6 repelling beads joined by 10 springs

Classical beads a to f move in three dimensions. Each of the springs ab, ad, bc, be, bf, cd, cf, de, df, ef has the energy r²/2, and each of the 15 pairs of beads adds 1/r, r being their distance. Springs can cross. Enclose the lowest energy E₀.

Bounds are rounded outwards (lower ones down, upper ones up), the best c down, and energies in other dimensions up. Gaps come from the printed bounds.

For any w > 0, 1/r ≥ m(w) − wr²/2 with m = (3/2)w^(1/3), and equality at w = 1/r³. Giving each pair a weight w leaves Σ m(w) plus a quadratic form in the positions, with the matrix Ω = L − L(w), where L is the springs' graph Laplacian and L(w) that of the weights. So Ω ⪰ 0 proves E₀ ≥ Σ m(w).

Equal weights. The degrees are 2, 4, 3, 4, 3, 4, and det(λ − L) = λ(λ − 2)(λ − 3)(λ − 4)(λ − 5)(λ − 6). Its lowest nonzero root, 2, must cover the eigenvalue 6w of L(w), so w = 0.3333 (rounded down) and E₀ ≥ 15.60.

Paths. There are 10, 5 pairs at graph distances D = 1, 2. Try w = c/D³. By Cauchy–Schwarz a pair's r² is at most D times the sum of r² along a shortest path, so it loads each spring there by c/D², shared equally among such paths. The loads, divided by c, are
ab ad: 1 + (7/4)/4 = 1.4375
bc be cd de: 1 + (13/12)/4 = 1.2708
bf df: 1 + (3/4)/4 = 1.1875
cf ef: 1 + (1/3)/4 = 1.0833
Loads up to 1 keep Ω ⪰ 0, so c ≈ 0.6957. The unrounded c gives m ≈ 1.3291, 0.6645 and E₀ ≥ 16.61. Testing Ω directly allows c = 0.8, for 17.40.

Free weights. E is convex in the Gram matrix of the beads, so its minimum in 5 dimensions is easy to find, and its unrounded distances give the best w, here rounded down.
pairs | D | r | w | m
ab ad | 1 | 1.195 | 0.586 | 1.25523
bc be cd de | 1 | 1.135 | 0.683 | 1.32099
bf df | 1 | 1.067 | 0.822 | 1.40513
cf ef | 1 | 0.984 | 1.05 | 1.52459
ac ae | 2 | 1.707 | 0.2 | 0.87721
af | 2 | 1.929 | 0.139 | 0.77702
bd | 2 | 1.178 | 0.611 | 1.27283
ce | 2 | 1.739 | 0.19 | 0.86233
Ω has the diagonal 0.289, 0.615, 0.194, 0.615, 0.194, 0.117, and exact elimination finds only the positive pivots 0.289, 0.02, 0.01, 0.005, 0.006. So E₀ ≥ 18.3204. Weights of 14 digits (<0.01 s) give 18.329218, and with the best of 150 descents in 3D,
18.329218 ≤ E₀ ≤ 18.329219.

Relative to the upper bound, the gap is 15% with equal weights, 9.4% with paths, 5.1% with the best c and under 0.0001% with free weights. The relaxed optimum spans 3 dimensions (numerically), with Σx² = 2.16, 1.51, 0.694 along its principal axes. The best energies found in 1D (22.5090) and in 2D (18.9670) obey the same bound.